Weighted Anderson clusters for a spin-(1, ½, ½) Heisenberg strip with three sites and one hexagon per cell

Each cell n ∈ ℤ has spins aₙ, bₙ and cₙ of lengths 1, ½ and ½ (ħ = 1), and

H = Σₙ [aₙ·bₙ + aₙ·cₙ + cₙ·aₙ₊₂ + bₙ·bₙ₊₁].

Bound the ground-state energy per cell, e, by sharing each coupling among its copies in a finite cluster, equally and then optimally.

Gaps and percentage ranges come from the printed, rounded bounds, and the ranges are rounded outwards (lower ends down, upper ends up).

If the translates of K add up to H, then e is at least K's lowest level. All bounds are verified and rounded outwards. On the consecutive sites c₁, a₂, b₂, c₂, a₃, b₃ (written c₁…b₃), equal shares give

K = (1/2) (a₂·b₂ + a₃·b₃) + a₂·c₂ + c₁·a₃ + b₂·b₃.

The sectors of K begin at −3.191 for total spin 0 (6 multiplets), −2.889 for 1 (13), −1.661 for 2 (11), −0.047 for 3 (5) and 1.75 for 4 (1). So e ≥ −3.191.

On a₁…a₃, equal shares give

K = (1/2) (a₁·b₁ + a₂·b₂ + a₁·c₁ + a₂·c₂) + c₁·a₃ + b₁·b₂.

The lowest sectors of K begin at −2.574 for total spin 0 (13 multiplets), −2.8473 for 1 (30), −2.567 for 2 (29) and −1.785 for 3 (17). So e ≥ −2.848.

The lowest multiplet has ⟨a₁·c₁⟩ = −0.48 and ⟨a₂·c₂⟩ = −0.99. To first order, moving part of a positive coupling to a copy with a higher mean raises the level. Optimizing and rounding gives

K = 0.75 a₁·b₁ + 0.25 a₂·b₂ + a₁·c₁ + c₁·a₃ + b₁·b₂.

The lowest sectors of K begin at −2.6892 for total spin 0, −2.6892 for 1, −2.632 for 2 and −2.443 for 3. So e ≥ −2.690. These shares leave c₂ out altogether. This cluster's −2.681 in the table below uses the shares before rounding.

Matrix-product states of bond dimension χ give e ≤ −2.111 (χ = 2), −2.306 (χ = 4), −2.422 (χ = 8), −2.440 (χ = 16), −2.447 (χ = 32) and −2.449 (χ = 48). For 8 of the 16 clusters tried, picked by their results, the table has the lower bound with equal shares, that level's total spin, and the bound with optimized shares. A gap is the distance to −2.449 as a fraction of |e| ≈ 2.449.

cluster | spins | states | equal shares | total spin | gap | optimized | gap | time
c₁…b₃ | 6 | 144 | −3.191 | 0 | 30% | −3.191 | 30% | 0.02 s
a₁…a₃ | 7 | 432 | −2.848 | 1 | 16% | −2.681 | 9.5% | 0.06 s
b₁…c₃ | 8 | 576 | −2.887 | 1 | 18% | −2.829 | 16% | 0.09 s
a₁…b₃ | 8 | 864 | −2.784 | ½ | 14% | −2.620 | 7.0% | 0.1 s
c₁…a₄ | 8 | 864 | −2.758 | 3/2 | 13% | −2.663 | 8.7% | 0.07 s
c₁…b₄ | 9 | 1728 | −2.739 | 1 | 12% | −2.599 | 6.1% | 0.2 s
b₁…b₄ | 10 | 3456 | −2.705 | 3/2 | 10% | −2.580 | 5.3% | 0.2 s
a₁…b₄ | 11 | 10368 | −2.637 | ½ | 7.7% | −2.567 | 4.8% | 0.7 s

So −2.567 ≤ e ≤ −2.449. The lower bound comes from the row a₁…b₄, whose shares are listed below. Optimized, a₁…b₃ already beats the −2.637 of eleven spins with equal shares. The cluster b₁…c₃, which cuts a₁·b₁, a₁·c₁, c₀·a₂, b₀·b₁ on the left and c₂·a₄, c₃·a₅, b₃·b₄ on the right, leaves an optimized gap of 0.380, which is 2.2 times the 0.171 of a₁…b₃, which cuts c₋₁·a₁, c₀·a₂, b₀·b₁ on the left and a₃·c₃, c₂·a₄, b₃·b₄ on the right. On c₁…b₄ optimizing gains 0.140. With the rest kept equal, reweighting aₙ·bₙ alone recovers 48% of the unrounded gain; aₙ·cₙ alone, 22%; cₙ·aₙ₊₂ alone, 22%; bₙ·bₙ₊₁ alone, under 0.1% (separate gains need not add up).

On a₁…b₄, the rounded shares below, listed from left to right, prove e ≥ −2.567. At the optimum, some state of the lowest level gives all copies of a term one mean. The means are uncertified.

term | copies' means at equal shares | new shares | common mean at the optimum | trial state
aₙ·bₙ | −0.89, −0.78, −0.62, −0.84 | 0.07, 0.22, 0.61, 0.1 | −0.812 | −0.781
aₙ·cₙ | −0.67, −0.59, −0.93 | 0.64, 0.21, 0.15 | −0.726 | −0.695
cₙ·aₙ₊₂ | −0.76, −0.85 | 0.8, 0.2 | −0.741 | −0.695
bₙ·bₙ₊₁ | −0.30, −0.32, −0.33 | 0.14, 0.48, 0.38 | −0.287 | −0.278

The classical energy is −1.75, so fluctuations deepen it by 39.9 to 46.7%. Linear spin-wave theory gives −2.3980, above [−2.567, −2.449].

With coupling J on bₙ·bₙ₊₁, the cluster a₁…a₃ has these rounded best shares. The upper bounds use χ ≤ 16.

J | equal-share bound | shares of aₙ·bₙ | aₙ·cₙ | e ≥ | e ≤
0.25 | −2.657 | 1, 0 | 1, 0 | −2.463 | −2.285
0.5 | −2.692 | 0.75, 0.25 | 1, 0 | −2.514 | −2.323
1.5 | −3.095 | 0.75, 0.25 | 1, 0 | −2.943 | −2.593
2 | −3.395 | 0.5, 0.5 | 1, 0 | −3.244 | −2.766